Bose–Bose mixture on the kagome lattice at filling 1/2 + 1/2

Each site of the infinite kagome lattice (corner-sharing triangles) holds any number of bosons a and b, with n = n_a + n_b. A site has 4 neighbours.
H = −Σ_⟨ij⟩ K_ij + Σ u_i, with K_ij = a_i†a_j + b_i†b_j + h.c. and u = 15n_a(n_a − 1) + 30n_b(n_b − 1) + (15/2)n_a n_b.
Bound e, the lowest energy per site at mean density ⟨n_a⟩ = 1/2 and ⟨n_b⟩ = 1/2.

Bounds and percentage ranges are rounded outwards (lower ends down, upper ends up), and the tail's coefficients down. Gaps and other percentages come from the printed numbers.

Anderson's bound writes H as a sum of overlapping cluster Hamiltonians h, each at least its lowest level. Single bonds need no chemical potential here. Each h conserves N = Σ n, so small N can be diagonalized (levels at or near the minimum are rounded down, to certified floors). For the tail of large N, h is bounded by a sum of one-site floors, since ±K_ij ≤ n_i + n_j, and minimizing over the composition gives u ≥ (93/8)n² − 15n_a − 30n_b. Of the coefficients of n_a and n_b, the lower is used for n.
A bond has h = −K₁₂ + ¼(u₁ + u₂). On |a, b⟩, |ab, 0⟩ (symmetrized) it is [0, −2; −2, 15/8]. For N = 0…5 the lowest levels, with their (N_a, N_b), are 0, −1 (1, 0), −1.2714 (1, 1), 0.354 (2, 1), 2.987 (2, 2), 10.685 (3, 2). For whole n the floor is 2.90625n² − 8.5n ≥ 8n − 23.344 on each end, so h ≥ 8N − 46.688, which is at least 1.312 from N = 6 on. So e ≥ 2 × (−1.2714) ≥ −2.543.

For the star of bonds around a site, let h be 0.49u − 1.3n_a − 1.44n_b at the centre, plus the mean of 0.51u − 0.89n_a − 1.05n_b − 2K over its 4 neighbours. For N = 0…7 the lowest levels, with their (N_a, N_b), are 0, −2.012 (0, 1), −2.904 (1, 1), −3.346 (2, 1), −3.6455 (2, 2), −3.645 (2, 3), −3.309 (3, 3), −2.665 (3, 4), and none is below −1.875 from there to N = 15. For whole n the floor is 5.69625n² − 18.14n ≥ 5.8n − 25.095 on the centre and 1.4821n² − 4.5875n ≥ 5.8n − 17.8364 on each of 4 tips, so h ≥ 5.8N − 96.4406, which is at least −3.6406 from N = 16 on. The stars add up to H with u replaced by u − 2.19n_a − 2.49n_b, so e ≥ 2.34 − 3.6455 ≥ −1.306.

Trial states bound e from above. The best Gutzwiller product of one-site states that was found has probabilities P(0), P(1), … ≈ 0.146, 0.710, 0.143, 0.001, <0.001, … with |⟨a⟩| = 0.52 and |⟨b⟩| = 0.48. From its unrounded amplitudes, on-site energy 1.2591 and hopping −2.0028 give e ≤ −0.743. Products of clusters of 2 sites, holding 1/4 of the bonds, give −0.788. Those of 3 sites, holding 1/2 of the bonds, give −0.850.

In the table, a cluster's bonds first have equal weights within a class, each with its share of its ends. Then each u, n_a, n_b and bond gets its own weight. The chemical potential is optimized for every entry. Sectors up to the listed N are certified one by one, on symmetric states, which hold the lowest level by Perron–Frobenius. An asterisk means that the tail's floor is reached, so a higher N could do better. Gaps from the reweighted bounds to −0.850 are relative to T = 2.08, the size of the hopping energy in the cluster product.
clusters | sites | N ≤ | states in the largest sector | e ≥ (equal) | e ≥ (reweighted) | gap | seconds
bonds | 2 | 18 | 50 | −2.543 | −2.543 | 81% | 0.8
pairs of adjacent bonds | 3 | 10 | 225 | −1.728 | −1.696 | 41% | 1
triangles | 3 | 10 | 78 | −1.616 | −1.616 | 37% | 0.3
stars | 5 | 15 | 8579 | −1.327* | −1.305* | 22% | 12

For the stars, leaving the weights of n or of u unoptimized gives −1.311 or −1.317. With all weights free, also making equivalent sites agree on every P(n) up to n = 4 gives −1.280. Thus −1.280 ≤ e ≤ −0.850, and the Gutzwiller bound is too high by 5.1% to 26% of T.

With the hopping scaled by s, using reweighted triangles:
s | e ≥ | Gutzwiller e ≤
1/4 | −0.109 | 0.000
1/2 | −0.451 | −0.013
3/4 | −0.976 | −0.292
5/4 | −2.326 | −1.279
3/2 | −3.081 | −1.868
2 | −4.681 | −3.161
As e is concave in s, the true hopping energy at s = 1 is at least (−4.681 + 0.85)/1 = −3.831 and at most (−0.85 + 0.109)/0.75 = −0.988.